A strict-correlation bound on the ground state of four electrons hopping on 10 sites of a square lattice

A finite lattice model has four spin-polarized electrons, at most one per site. The sites are A (3,0), B (0,1), C (1,1), D (2,1), E (3,1), F (4,1), G (2,2), H (3,2), J (4,2), K (5,2):

        A
  B C D E F
      G H J K

The softened Coulomb pair energy 300/√(r² + 9) is rounded to w = 95, 90, 83, 80, 73, 71, 69, 60, 59, 51 at squared distances r² = 1, 2, 4, 5, 8, 9, 10, 16, 17, 26. An attraction −w to each of A, D and E (−140 on the site itself) gives the rounded site energies v = A −325, B −223, C −258, D −325, E −330, F −268, G −265, H −268, J −250, K −222. With n_i counting the particles on site i, the Hamiltonian is Ĥ = T + Σ v_i n_i + W, where W is the total repulsion and T hops with amplitude −t = −30 along the bonds AE, BC, CD, DE, DG, EF, EH, FJ, GH, HJ, JK. E₀ is its lowest eigenvalue.

Bounds are rounded outwards (lower ones down, upper ones up). Gaps come from the printed numbers.

The pair energies are
   B  C  D  E  F  G  H  J  K
A 69 80 90 95 90 80 83 80 73
B    95 83 71 60 80 69 59 51
C       95 83 71 90 80 69 59
D          95 83 95 90 80 69
E             95 90 95 90 80
F                80 90 95 90
G                   95 83 71
H                      95 83
J                         95

Upper bounds. Without hopping, a best configuration (list of occupied sites) is ABDE, with repulsion 69 + 90 + 95 + 83 + 71 + 95 = 503 and site energy −1203, so E₀ ≤ −700. A trial vector from diagonalizing 210 states gives E₀ ≤ −814.069, with ⟨n⟩ = A 0.81, B 0.39, C 0.48, D 0.63, E 0.49, F 0.23, G 0.17, H 0.19, J 0.45, K 0.18 (rounding makes them total 4.02). Gaps are relative to the 114.069 that hopping gains.

Lower bounds. For any potential u, Ĥ = (T + Σ (v_i + u_i) n_i) + (W − Σ u_i n_i). The first part describes free fermions, and is at least the sum of its lowest filled levels, which are rounded down here. The second is classical, and is at least its minimum over the 210 configurations.
1. Take u = 0. The filled levels sum to −385.771 − 338.038 − 316.149 − 290.186 = −1330.144. The classical minimum is 424, at ABGK. So E₀ ≥ −906.144 (gap 81%).
2. Take u = −v, which leaves bare hopping. The filled levels sum to −78.782 − 46.995 − 30.000 − 24.188 = −179.965. The classical minimum is 503 − 1203 = −700, at ABDE (tied with ACDE, ADEF, ADEG, ADEH, ADEJ and ADEK). So E₀ ≥ −879.965 (gap 58%).
3. Take the mean field of the trial occupations, Σ_{j≠i} w_ij ⟨n_j⟩, rounded and shifted: u = (3, 0, 26, 33, 49, 54, 65, 65, 22, 16). The filled levels sum to −350.156 − 317.334 − 283.592 − 256.297 = −1207.379. The classical minimum is 474 − 184 = 290, at BFGH. So E₀ ≥ −917.379 (gap 91%).
4. Maximize over u, which is Kohn–Sham theory with the strictly correlated functional, and round: u = (47, 0, 33, 60, 63, 42, 46, 50, 32, 3). The filled levels sum to −329.164 − 287.362 − 274.547 − 250.127 = −1141.200. The classical minimum is 461 − 139 = 322, at ABDJ (tied with 9 others). So E₀ ≥ −819.200 (gap 4.5%).

Before u is rounded, mixtures of the free ground states and of the classical minima share one density, A 0.81, B 0.37, C 0.46, D 0.63, E 0.51, F 0.23, G 0.17, H 0.21, J 0.42, K 0.19 (uncertified). The determinant of the filled levels is itself a trial state, with energy at most −813.5. The gap of 5.131 has two sources: the trial vector lies 0.453 above step 4's sum of levels and 4.678 above its classical minimum. Eight of the vector's likeliest configurations are
configuration | repulsion W | Σu | W − Σu above its minimum | probability
ACDJ | 80 + 90 + 80 + 95 + 69 + 80 = 494 | 172 | 0 | 0.069
ABDJ | 69 + 90 + 80 + 83 + 59 + 80 = 461 | 139 | 0 | 0.065
ACEJ | 80 + 95 + 80 + 83 + 69 + 90 = 497 | 175 | 0 | 0.057
ACDF | 80 + 90 + 90 + 95 + 71 + 83 = 509 | 182 | 5 | 0.040
ABDF | 69 + 90 + 90 + 83 + 60 + 83 = 475 | 149 | 4 | 0.040
ADEJ | 90 + 95 + 80 + 95 + 80 + 90 = 530 | 202 | 6 | 0.037
ABEJ | 69 + 95 + 80 + 71 + 59 + 90 = 464 | 142 | 0 | 0.032
ABDH | 69 + 90 + 83 + 83 + 69 + 90 = 484 | 157 | 5 | 0.029

Changing the hopping, with u optimized anew and each gap relative to that hopping's gain:
t | E₀ ≥, with u = 0 | E₀ ≥, best u | E₀ ≤ | gap
2 | −825.4 | −704.067 | −703.991 | 1.9%
5 | −829.8 | −711.474 | −711.064 | 3.7%
20 | −868.9 | −767.70 | −764.03 | 5.7%
30 | −906.2 | −819.200 | −814.069 | 4.5%
50 | −1002.5 | −930.51 | −925.35 | 2.3%
200 | −1880.8 | −1819.55 | −1813.80 | 0.52%